The Hartree–Fock weight in cyclopentadienethione, from energy moments

Cyclopentadienethione, C₅H₄S, is the planar ring C(S)–CH–CH–CH–CH, numbered 1 to 5 in that order, with S6 on C1. The ring atoms lie on a circle in the yz plane, with z pointing from its centre to C1 and numbers increasing from +z towards +y, and outside bonds are radial. Its bonds, and their symmetric copies, are C1–C2 = 1.48, C2–C3 = 1.36, C3–C4 = 1.48, C1–S6 = 1.63 and C–H = 1.09 Å. Ĥ is the Coulomb Hamiltonian of 6 π electrons (44 more are frozen) in 6 orbitals: π₁² π₂² π₃² of Hartree–Fock (RHF) in cc-pVDZ, and the 3 virtual π combinations closest to the STO-3G space. Its rounded integrals define a finite-basis problem, not the continuum one. Energies are in mEh, with totals counted from E(RHF) = −589.152 Eh. The Fock levels are π₁ −519 (23% on C1), π₂ −373 (51% on S6), π₃ −331 (33% each on C2 and C5), π₄ 67 (33% on S6), π₅ 330 (35% on C1) and π₆ 341 (33% each on C3 and C4). Percentages are uncertified weights of orbitals on atoms and, below, of vectors in excitations i → a of the RHF determinant (only the largest are listed).

ψ is the lowest of 95 ¹A₁ states (in C₂v), with energy E₀. Bound w = |⟨Φ|ψ⟩|², for the RHF determinant Φ, from its Lanczos coefficients a_k (diagonal) and b_k, which encode its energy moments, and a sharp floor under the second level. Bounds are rounded outwards. Widths are taken from the printed bounds; other table entries, intermediate steps and diagnostics use unrounded values.

As exceptions, (V/D)², the share of the variance and the share of the slack come from the printed numbers.

The second ¹A₁ level (26% π₁ → π₄), rounded down, is β = 208. A verified Cholesky factorization of Ĥ − β plus a rank-one term proves that only ψ lies below it (this step needs the whole matrix, and is not timed below). So w is Φ's whole weight below 208. These are the heaviest excitations in ψ, each with the norm V and mean energy D of its part of ĤΦ, and the first-order weight (V/D)² (all uncertified):
excitation | coupling V | energy D | (V/D)² | weight in ψ
π₂² → π₄² | 80 | 469 | 0.029 | 0.028
π₁ π₃ → π₄ π₆ | 86 | 889 | 0.0094 | 0.012
π₁ π₂ → π₄ π₅ | 77 | 914 | 0.0071 | 0.012
π₃² → π₄ π₅ | 44 | 718 | 0.0038 | 0.0090
π₂ π₃ → π₄ π₆ | 50 | 732 | 0.0047 | 0.0086

Their V² make up 46% of the variance, b₁² = 229.21². With a₁ = 0, Cantelli's inequality gives w ≥ 208²/(208² + 229.21²) ≈ 0.451. Next, a₂ = 738.05, so the Ritz values are 369.025 ∓ √(369.025² + 229.21²) = −65.39 and 803.44. As E₀ is below the first, averaging (Ĥ − 803.44)² in Φ gives w ≤ (229.21² + 803.44²)/868.83² ≈ 0.925 (Gauss). For the other side, the pivots of the Lanczos matrix minus β start from d₁ = −208, with d₂ = 738.05 − 208 + 229.21²/208 = 782.6. Closing the chain with a* = β + b₂²/d₂ = 208 + 359.84²/782.6 = 373.5 makes β an eigenvalue, with the levels −94.5, 208 and 998 (Gauss–Radau) and the lowest eigenvector (1, −0.4124, 0.3171). No spectrum with these moments has less weight below β (Chebyshev–Markov–Stieltjes), so w ≥ 1/(1 + 0.4124² + 0.3171²) ≈ 0.787.

Repeating this for 8 steps (1 ms to find a_k and b_k), the lowest levels also enclose E₀ (Lehmann, Ritz). The last column uses the uncertified w = 0.8848:
k | a_k | b_k | d_k | a* | E₀ ≥ | E₀ ≤ | w ≥ | w ≤ | width/(1 − w)
1 | 0 | 229 | −208 | −45 | −252.6 | 0 | 0.451 | 1 | 4.8
2 | 738 | 360 | 783 | 373 | −94.6 | −65.3 | 0.787 | 0.925 | 1.2
3 | 1185 | 529 | 811 | 553 | −79.6 | −74.0 | 0.862 | 0.899 | 0.32
4 | 1344 | 632 | 791 | 713 | −77.3 | −75.9 | 0.878 | 0.890 | 0.10
5 | 1500 | 592 | 786 | 653 | −76.72 | −76.40 | 0.8831 | 0.8864 | 0.029
6 | 1387 | 632 | 734 | 753 | −76.606 | −76.522 | 0.88433 | 0.88534 | 0.0088
7 | 1338 | 580 | 585 | 783 | −76.583 | −76.560 | 0.88462 | 0.88494 | 0.0028
8 | 1484 | 599 | 701 | 719 | −76.5753 | −76.5698 | 0.884724 | 0.884811 | 0.00076

At k = 3, 62% of the slack is in the lower bound, whose spectrum puts 0.067 at 208. The true second level has 9.3×10⁻⁷, and the heaviest excited levels have 0.012 at 348 (37% π₃ → π₆), 0.016 at 429 (36% π₂ → π₅) and 0.017 at 569 (33% π₁² → π₄²), uncertified. Lowering β to 66 or −20 would leave w ≥ 0.790 or 0.499. Knowing E₀ = −76.57 would give Eckart's w ≥ 208/284.57 ≈ 0.730, and Gordon's w ≤ 1/(1 + (76.57/229.21)²) ≈ 0.900, and then [0.866, 0.889] at k = 2, [0.8814, 0.8857] at k = 3 and [0.8839, 0.8851] at k = 4.